Moment hierarchy for the mixed-spin (1, 2) Heisenberg model on the pendant-spin simple cubic lattice, J = (1, 1)

Spins 1 (A sites) and 2 (B sites) sit on the infinite simple cubic lattice with one extra site hanging from every site. Its 3D cell has two sites (A, B), and A(1,0,0) is A shifted by (1,0,0) cells. Each cell's four bonds form two symmetry classes:
class 1, J₁ = 1: A–A(1,0,0), A–A(0,1,0), A–A(0,0,1) (making a connected net)
class 2, J₂ = 1: A–B (to the pendant sites, making dimers)
H = Σ J Sᵢ·Sⱼ counts each bond once, with ħ = 1. Bound the ground-state energy per site, e.

Bounds and proved ranges are rounded outwards (lower ends down, upper ends up). Gaps and percentages come from the printed numbers.

Let c₁, c₂ be the means of ⟨S·S⟩ over each class. Then e = 1.5 c₁ + 0.5 c₂. Squares give a first bound. Their four-spin terms cancel by S×S = iS, and an unbonded pair is given its extreme S·S.
Let S be A's spin, and L₁ the sum over A(1,0,0), A(−1,0,0), A(0,1,0), A(0,−1,0), A(0,0,1), A(0,0,−1) and L₂ the spin of B. For U = −5.6 S − 0.5 L₁ − L₂ + iS×(0.5 L₁ + L₂) and V = 5.6 + S·(0.5 L₁ + L₂),
  0 ≤ U†·U + V² = 94.08 + 16.05 S·L₁ + 30.6 S·L₂ + 0.75 L₁² + 3L₁·L₂ + 3L₂².
On average S·L₁ = 6c₁, S·L₂ = c₂, L₁² ≤ 42, L₁·L₂ ≤ 12 and L₂² = 6, so 96.3 c₁ + 30.6 c₂ ≥ −179.58.
Multiplying by 0.01558 gives e ≥ −2.79786 + R, with the remainder R = −0.00036 c₁ + 0.02326 c₂ (rounded away from zero). Since c₁ ≤ 1 and c₂ ≥ −3, R ≥ −0.07014. So e ≥ −2.8680.

Any state bounds e from above. These repeat a unit along the given cell vectors, perhaps with commuting or disjoint gates on top, so that interval arithmetic can evaluate them on the infinite lattice.
optimized unit | repeated by | e ≤
four unentangled spins | (1,1,0) (1,0,1) (0,1,1) | −2.5 + 10⁻⁶
four spins with 8 commuting gates exp(−iθSᶻSᶻ), one a bond, in local axes | (1,1,0) (1,0,1) (0,1,1) | −2.7168
two 8-site clusters | (2,0,0) (0,2,0) (0,0,2) | −2.6609
two 8-site clusters joined by two 3-site and one 2-site gate | (2,0,0) (0,2,0) (0,0,2) | −2.6824

The matrix ⟨P†Q⟩ over any list of operators is positive semidefinite in every state. A ground state averaged over symmetries keeps its energy, so entries can be equated under translations and 48 point operations, and many vanish or coincide by spin symmetries and time reversal. Optimizing over the remaining entries, or moments, is a semidefinite program, whose dual certificate is verified in interval arithmetic. Lists are centred on A and B, with 1 included, and reach is the sum of an operator's sites' distances from the centre, in bonds. For example, with A, A(1,0,0), B as sites 0 to 2, the matrix's real part, summed over components, includes
P \ Q | S₀ | S₁ | S₂ | iS₀×S₁ | iS₀×S₂
S₀ | 2 | c₁ | c₂ | −c₁ | −c₂
S₁ | c₁ | 2 | ⟨S₁·S₂⟩ | c₁ | 0
S₂ | c₂ | ⟨S₁·S₂⟩ | 6 | 0 | c₂
iS₀×S₁ | −c₁ | c₁ | 0 | 4 − c₁ − ⟨(S₀·S₁)²⟩ | 2⟨S₁·S₂⟩ − Re⟨(S₀·S₁)(S₀·S₂)⟩
iS₀×S₂ | −c₂ | 0 | c₂ | 2⟨S₁·S₂⟩ − Re⟨(S₀·S₁)(S₀·S₂)⟩ | 12 − c₂ − ⟨(S₀·S₂)²⟩

rung | operators added (how many at each centre) | moments | e ≥ | relative gap to −2.7168 | uncertified c₁, c₂ | seconds
1 | Sᵢ to reach 1 (8+2) | 5 | −4.7321 | 74% | −2.00, −3.46 | <0.1
2 | Sᵢ to reach 3 (88+32) | 48 | −4.7321 | 74% | −2.00, −3.46 | 0.2
3 | Sᵢ·Sⱼ on bonds to reach 5 (139+43) | 134 | −4.7321 | 74% | −2.00, −3.46 | 0.4
4 | Sᵢ×Sⱼ on bonds to reach 3 (43+7) | 181 | −2.8331 | 4.3% | −1.07, −2.46 | 0.9
5 | rank-2 SᵢSⱼ on bonds to reach 5 (139+43) | 295 | −2.8331 | 4.3% | −1.07, −2.46 | 1
6 | products of spins two steps apart to reach 2 (135+18) | 736 | −2.7579 | 1.5% | −1.03, −2.42 | 3
7 | three-spin products to reach 2 (84+0) | 831 | −2.7570 | 1.5% | −1.03, −2.42 | 4
8 | Sᵢ to reach 4 (192+88); Sᵢ·Sⱼ on bonds to reach 7 (327+139); Sᵢ×Sⱼ on bonds to reach 5 (139+43); rank-2 SᵢSⱼ on bonds to reach 7 (327+139) | 1765 | −2.7497 | 1.2% | −1.03, −2.41 | 28
Rank 2 is the symmetric traceless part of the tensor product, and pairs two steps apart get all three products. Three-spin products live on connected triples, as Sᵢ(Sⱼ·Sₖ) and Sᵢ·(Sⱼ×Sₖ). The levels of a bond require c₂ ≥ −3, but rungs 1, 2 and 3 have −3.46, −3.46 and −3.46. Rung 4 has −2.46.

Starting from rung 7's −2.7570, each group of operators is either dropped or extended by one shell, and the extensions' gains were used to choose rung 8:
operators | e ≥ if dropped | next reach (how many) | moments | e ≥ if extended
Sᵢ | −2.8397 | 4 (192+88) | 1094 | −2.7518
Sᵢ·Sⱼ on bonds | −2.7675 | 7 (327+139) | 1058 | −2.7570
Sᵢ×Sⱼ on bonds | −2.8286 | 5 (139+43) | 831 | −2.7527
rank-2 SᵢSⱼ on bonds | −2.7570 | 7 (327+139) | 1502 | −2.7570
products of spins two steps apart | −2.7830 | 4 (729+135) | 2005 | −2.7511
three-spin products | −2.7579 | 3 (228+24) | 1204 | −2.7552
Dropping Sᵢ costs most, 0.0827 or 206% of that rung's gap. Of the extensions that were run, that of products of spins two steps apart gains most, 0.0059 or 15% of that rung's gap.

Rung 8 raises the −2.8680 worked out above to −2.7497, with a separate certificate that isn't printed. So −2.7497 ≤ e ≤ −2.7168, which is 0.2168 to 0.2497 below the unentangled state's −2.5. Quantum Monte Carlo on 1024 sites at temperature 1/20 gives an uncertified −2.7364 ± 0.0005, 40% of the way from the lower bound to the upper. Minimizing and maximizing a mean under rung 7 and e ≤ −2.7168 bounds it too.
symmetry-averaged mean | rung 8, uncertified | best trial state | proved range
c₁ | −1.029 | −1.022 | −1.090 to −0.934
c₂ | −2.413 | −2.367 | −2.630 to −2.164
S·S on A–A(1,1,0) (2 steps) | 0.897 | not run | 0.780 to 0.975
S·S on A–B(1,0,0) (2 steps) | 1.897 | not run | 1.742 to 1.976
S·S on A–A(1,1,1) (3 steps) | −0.885 | not run | −1.025 to −0.689
S·S on A–B(1,1,0) (3 steps) | −1.871 | not run | −2.035 to −1.621
S·S on A–B(1,1,1) (4 steps) | 1.857 | not run | not run

At other values of J₂, rung 7 and a state with commuting gates, its repeating unit and angles chosen afresh for each row, give these bounds, beside the rung's uncertified means:
J₂ | e ≥ | e ≤ | relative gap | c₁ | c₂ | S·S on A–A(1,1,0)
0.25 | −1.9096 | −1.8791 | 1.6% | −1.10 | −2.05 | 0.94
0.5 | −2.1767 | −2.1454 | 1.5% | −1.08 | −2.21 | 0.94
0.75 | −2.4604 | −2.4256 | 1.4% | −1.06 | −2.32 | 0.92
1.25 | −3.0642 | −3.0168 | 1.6% | −1.00 | −2.49 | 0.88
1.5 | −3.3801 | −3.3240 | 1.7% | −0.97 | −2.56 | 0.86
2 | −4.0328 | −3.9549 | 2.0% | −0.92 | −2.66 | 0.81